Proving the ground-state spin of an eight-site piece of the triangular lattice as a hopping varies

The sites, with one orbital each, lie on a triangular grid:

 1   2   3
   4   5   6   7
             8

The 12 nearest-neighbour bonds are 1–2–3, 4–5–6–7–8, 1–4, 2–4, 2–5, 3–5, 3–6 and 6–8. The Hamiltonian is H = −t Σ hᵢⱼ + U Σ nᵢ↑nᵢ↓, where hᵢⱼ = Σσ (c†ᵢσ cⱼσ + h.c.) hops along a bond. Here t = 1 and U = 4, so energies are in units of t.

Let H(λ) be this Hamiltonian with the hopping on 7–8 multiplied by λ. E(S) is the finite model's lowest energy with eight electrons and total spin S. Which spin is lowest at each point of 0.4 ≤ λ ≤ 1?

Lower bounds are rounded down, intervals where the spin is proved are rounded inwards, and those that contain a crossing outwards. Percentages come from the printed intervals.

Values on a grid prove nothing in between, but each E is a minimum of functions linear in λ, and so is concave. It therefore lies above the chord through any two lower bounds, between their points, and below the straight line ⟨H(λ)⟩ of any one trial state, whose slope is that state's hopping energy on the scaled bonds per unit λ. The lower bounds below come from verified Cholesky factorizations (the numbers of multiplets are 1764 for S = 0 and 2352 for S = 1; 26 s in all), and the lines from the lowest state at each point, rounded upwards.

λ | E(0) ≥ | line above E(0) | E(1) ≥ | line above E(1) | other spins ≥
0.4 | −4.7415 | −4.7003 − 0.1027λ | −4.7635 | −4.7262 − 0.0928λ | −4.1396
0.6 | −4.7646 | −4.6871 − 0.1291λ | −4.7846 | −4.7131 − 0.119λ | −4.1498
0.7 | −4.7783 | −4.678 − 0.1431λ | −4.7972 | −4.7041 − 0.1328λ | −4.1563
0.75 | −4.7970 | −3.8832 − 1.2182λ | −4.8041 | −4.6989 − 0.14λ | −4.1600
0.758 | −4.8068 | −3.8784 − 1.2247λ | −4.8052 | −4.6981 − 0.1411λ | −4.1606
1 | −5.1239 | −3.7379 − 1.3858λ | −4.9142 | −3.543 − 1.371λ | −4.1823

The lines above E(0) from λ = 0.758 and 1 meet at λ ≈ 0.8721, at a height of −4.9465. The nearest rival chord, under E(1), is at −4.8566 there and clears both ends too, so S = 0 on that whole interval. Between λ = 0.75 and 0.758, the chord under E(0) minus the line −4.6989 − 0.14λ above E(1) goes from 0.0069 to −0.00178, which gives S = 1 from 0.75 up to 0.756. Between λ = 1 and 0.758, the chord under E(1) minus the line −3.7379 − 1.3858λ above E(0) goes from 0.2095 to −0.0168636, which gives S = 0 from 1 down to 0.777. The points were chosen one at a time, each near the middle of a long stretch that was still open. Using every interval's chords and the lines from its two ends, they decide this much:

point added | proved | share of the range left open
0.4 and 1 | S = 1 on (0.4, 0.44); S = 0 on (0.816, 1) | 63%
0.6 | S = 1 on (0.4, 0.625); S = 0 on (0.803, 1) | 30%
0.7 | S = 1 on (0.4, 0.718); S = 0 on (0.79, 1) | 12%
0.75 | S = 1 on (0.4, 0.7559); S = 0 on (0.7594, 1) | 0.58%
0.758 | S = 1 on (0.4, 0.75638); S = 0 on (0.7566, 1) | 0.037%

The triplet and the singlet cross somewhere in 0.75638 ≤ λ ≤ 0.75660. At λ = 0.758 their lines' slopes are −0.1411 and −1.2247, so raising λ favours the singlet.